Critical couplings of the finite-range well r⁶(1 − r²), from Birman–Schwinger traces

In the continuum in three dimensions, H = −∇² − g v(r) (ħ = 1, mass ½), with v(r) = r⁶(1 − r²) for r < 1 and v = 0 beyond. Bound states with ℓ = 3 appear at couplings g₁ < g₂ < …. Bound the first two from the sums Tₙ = Σⱼ gⱼ⁻ⁿ, then repeat for ℓ = 4 and for ℓ = 5.

Bounds are rounded outwards (lower ones down, upper ones up). Percentages come from the printed numbers.

At zero energy the radial function is r³f, with f″ + 8f′/r = −g v f and f(0) = 1. It joins 1/r⁴ at r = 1 when the Jost function D(g) = f(1) + f′(1)/7 vanishes. In f = Σ(−g)ⁿfₙ, with f₀ = 1, the step from v fₙ to fₙ₊₁ turns r^p into r^(p+2)/((p + 2)(p + 9)). With D = Σ(−g)ⁿdₙ, so that dₙ₊₁ = ∫₀¹ r v fₙ dr/7:

v f₀ = r⁶ − r⁸
f₁ = r⁸/120 − r¹⁰/170
d₁ = 1/56 − 1/70 = 1/280 ≈ 0.003571429
v f₁ = r¹⁴/120 − 29r¹⁶/2040 + r¹⁸/170
f₂ = r¹⁶/44160 − 29r¹⁸/918000 + r²⁰/91800
d₂ = 1/13440 − 29/257040 + 1/23800 = 37/10281600 ≈ 3.598662×10⁻⁶
d₃ ≈ 1.675621×10⁻⁹, d₄ ≈ 4.469593×10⁻¹³, d₅ ≈ 7.709259×10⁻¹⁷, d₆ ≈ 9.294194×10⁻²¹

Decimals are shown rounded, and later steps use unrounded values. D is the determinant Π(1 − g/gⱼ) of a positive kernel, so T₁ = d₁, T₂ = d₁T₁ − 2d₂, and so on by Newton's identities:

T₂ = 1/78400 − 37/5140800 = 1/179928 ≈ 5.557779×10⁻⁶
T₃ = 1/50379840 − 37/2878848000 + 4327/860775552000 = 283/23536831500 ≈ 1.202371×10⁻⁸
T₄ ≈ 4.294182×10⁻¹¹ − 2.000057×10⁻¹¹ + 5.984360×10⁻¹² − 1.787837×10⁻¹² ≈ 2.713777×10⁻¹¹
T₅ ≈ 6.175327×10⁻¹⁴, T₆ ≈ 1.407704×10⁻¹⁶

Positivity means Tₙ^(−1/n) < g₁ < Tₙ₋₁/Tₙ. By Bonferroni's inequalities, the first zero of D cut off at order n is a lower bound for odd n and an upper one for even n. A validated node count gives 438.45580 < g₁ < 438.45581, and brackets give each printed bound's relative error, from the middle of that interval.

n | Tₙ^(−1/n) | Tₙ₋₁/Tₙ | zero at order n
1 | 280 (36%) | none | 280 (36%)
2 | 424 (3.3%) | 643 (47%) | none
3 | 436.5 (0.45%) | 463 (5.6%) | 427 (2.6%)
4 | 438.13 (0.074%) | 443.1 (1.1%) | 439.43 (0.22%)
5 | 438.397 (0.013%) | 439.46 (0.23%) | 438.404 (0.012%)
6 | 438.444 (0.0027%) | 438.69 (0.053%) | 438.4579 (0.00048%)

Four traces also define a 2×2 Ritz problem, (T₁ − gT₂)(T₃ − gT₄) = (T₂ − gT₃)², or g² − 4810.530g + 1926563 = 0. Its roots G₁ ≈ 440.898 and G₂ ≈ 4369.6 give g₁ ≤ 440.9, 1.9 times closer than T₃/T₄, and g₂ ≤ 4370. Taking G₂⁻⁴ ≈ 2.74×10⁻¹⁵ out of T₄ raises that trace's bound from 438.133 to g₁ ≥ 438.144, which removes 3.4% of its error. Taking G₁⁻² ≈ 5.1443×10⁻⁶ out of T₂ gives g₂ ≥ 1555, which is 18% below the node count's g₂ ≈ 1899.0.

For ℓ = 4, the divisor is (p + 2)(p + 11) and D = f(1) + f′(1)/9:
v f₀ = r⁶ − r⁸
f₁ = r⁸/136 − r¹⁰/190
d₁ = 1/72 − 1/90 = 1/360 ≈ 0.002777778
v f₁ = r¹⁴/136 − 163r¹⁶/12920 + r¹⁸/190
f₂ = r¹⁶/54400 − 163r¹⁸/6279120 + r²⁰/110200
d₂ = 1/19584 − 163/2093040 + 1/34200 = 203/83721600 ≈ 2.424703×10⁻⁶
d₃ ≈ 1.023051×10⁻⁹, d₄ ≈ 2.533457×10⁻¹³
T₂ = 1/129600 − 203/41860800 = 1/348840 ≈ 2.866644×10⁻⁶
T₃ = 1/125582400 − 203/30139776000 + 244117/79538868864000 = 89/20713247100 ≈ 4.296767×10⁻⁹
T₄ ≈ 1.1935464×10⁻¹¹ − 6.950759×10⁻¹² + 2.841809×10⁻¹² − 1.013383×10⁻¹² ≈ 6.813131×10⁻¹²
Then g² − 6183.785g + 3479111 = 0, so 618.98 ≤ g₁ ≤ 626.0 and, from T₂, 1782 ≤ g₂ ≤ 5558.

For ℓ = 5, the divisor is (p + 2)(p + 13) and D = f(1) + f′(1)/11:
v f₀ = r⁶ − r⁸
f₁ = r⁸/152 − r¹⁰/210
d₁ = 1/88 − 1/110 = 1/440 ≈ 0.002272727
v f₁ = r¹⁴/152 − 181r¹⁶/15960 + r¹⁸/210
f₂ = r¹⁶/65664 − 181r¹⁸/8331120 + r²⁰/130200
d₂ = 1/26752 − 181/3160080 + 1/46200 = 221/126403200 ≈ 1.748373×10⁻⁶
d₃ ≈ 6.737949×10⁻¹⁰, d₄ ≈ 1.555803×10⁻¹³
T₂ = 1/193600 − 221/63201600 = 29/17380440 ≈ 1.668542×10⁻⁶
T₃ = 29/7647393600 − 221/55617408000 + 836119/413636775552000 ≈ 1.839950×10⁻⁹
T₄ ≈ 4.181705×10⁻¹² − 2.917235×10⁻¹² + 1.531352×10⁻¹² − 6.223212×10⁻¹³ ≈ 2.173501×10⁻¹²
Then g² − 7753.072g + 5795592 = 0, so 823.6 ≤ g₁ ≤ 839 and, from T₂, 2020 ≤ g₂ ≤ 6915.

In these two cases node counts give g₁ ≈ 619.90 and 825.76, and g₂ ≈ 2243.2 and 2611.1, so g₂/g₁ goes from 4.33 to 3.62 and 3.16. Bargmann's 1/T₁ now falls short of g₁ by 42% and 47%, and T₂^(−1/2) by 4.7% and 6.2%. Since 839 < 1555, the first ℓ = 5 level binds before the second ℓ = 3 level.